Proving the ground-state spin of a dimer of face-sharing t₂g ions with four electrons as the hopping varies

The cluster has six orbitals and four electrons, with model parameters in eV:
- ions A and B: orbitals a, e and e′ at ε = 0, with e and e′ raised by 0.5; U = 1.5, J = 0.3
Each atom has Σ εᵢnᵢ + U Σ nᵢ↑nᵢ↓, plus Kanamori's (U − 5J/2)nᵢnⱼ − 2J Sᵢ·Sⱼ + J(c†ᵢ↑c†ᵢ↓cⱼ↓cⱼ↑ + h.c.) for each pair of its orbitals. The hopping −t Σσ (c†ᵢσ cⱼσ + h.c.) has t = 0.4 for A(a)–B(a); t = −0.1 for A(e)–B(e) and A(e′)–B(e′).

Let H(λ) be this Hamiltonian with every hopping multiplied by λ. E(S) is the finite model's lowest energy with four electrons and total spin S. Which spin is lowest at each point of 0.8 ≤ λ ≤ 2?

Lower bounds are rounded down, intervals where the spin is proved are rounded inwards, and those that contain a crossing outwards. Percentages come from the printed intervals.

Values on a grid prove nothing in between, but each E is a minimum of functions linear in λ, and so is concave. It therefore lies above the chord through any two lower bounds, between their points, and below the straight line ⟨H(λ)⟩ of any one trial state, whose slope is that state's hopping energy per unit λ. The lower bounds below come from verified Cholesky factorizations (the numbers of multiplets are 105 for S = 0 and 105 for S = 1; 0.1 s in all), and the lines from the lowest state at each point, rounded upwards.

λ | E(0) ≥ | line above E(0) | E(1) ≥ | line above E(1) | other spins ≥
0.8 | 2.0190 | 2.369 − 0.4374λ | 2.0404 | 2.3989 − 0.4479λ | 2.1599
1.1 | 1.8680 | 2.4891 − 0.5645λ | 1.8763 | 2.5765 − 0.6364λ | 2.1279
1.2 | 1.8097 | 2.5304 − 0.6004λ | 1.8102 | 2.6314 − 0.6841λ | 2.1158
1.4 | 1.6831 | 2.6116 − 0.663λ | 1.6656 | 2.7259 − 0.7572λ | 2.0896
2 | 1.2434 | 2.823 − 0.7897λ | 1.1724 | 2.9091 − 0.8683λ | 1.9559

The lines above E(1) from λ = 1.4 and 2 meet at λ ≈ 1.64896, at a height of 1.4773. The nearest rival chord, under E(0), is at 1.5007 there and clears both ends too, so S = 1 on that whole interval. Between λ = 1.1 and 1.2, the chord under E(1) minus the line 2.4891 − 0.5645λ above E(0) goes from 0.00815 to −0.0015, which gives S = 0 from 1.1 up to 1.184. Between λ = 1.4 and 1.2, the chord under E(0) minus the line 2.7259 − 0.7572λ above E(1) goes from 0.01728 to −0.00756, which gives S = 1 from 1.4 down to 1.261. The points were chosen one at a time, each near the middle of a long stretch that was still open. Using every interval's chords and the lines from its two ends, they decide this much:

point added | proved | share of the range left open
0.8 and 2 | S = 0 on (0.8, 0.87); S = 1 on (1.69, 2) | 68%
1.2 | S = 0 on (0.8, 0.95) and (1.19, 1.2); S = 1 on (1.56, 2) | 50%
1.4 | S = 0 on (0.8, 0.95) and (1.19, 1.2); S = 1 on (1.22, 2) | 22%
1.1 | S = 0 on (0.8, 1.202); S = 1 on (1.216, 2) | 1.2%

The singlet and the triplet cross somewhere in 1.202 ≤ λ ≤ 1.216. At λ = 1.2 their lines' slopes are −0.6004 and −0.6841, so raising λ favours the triplet.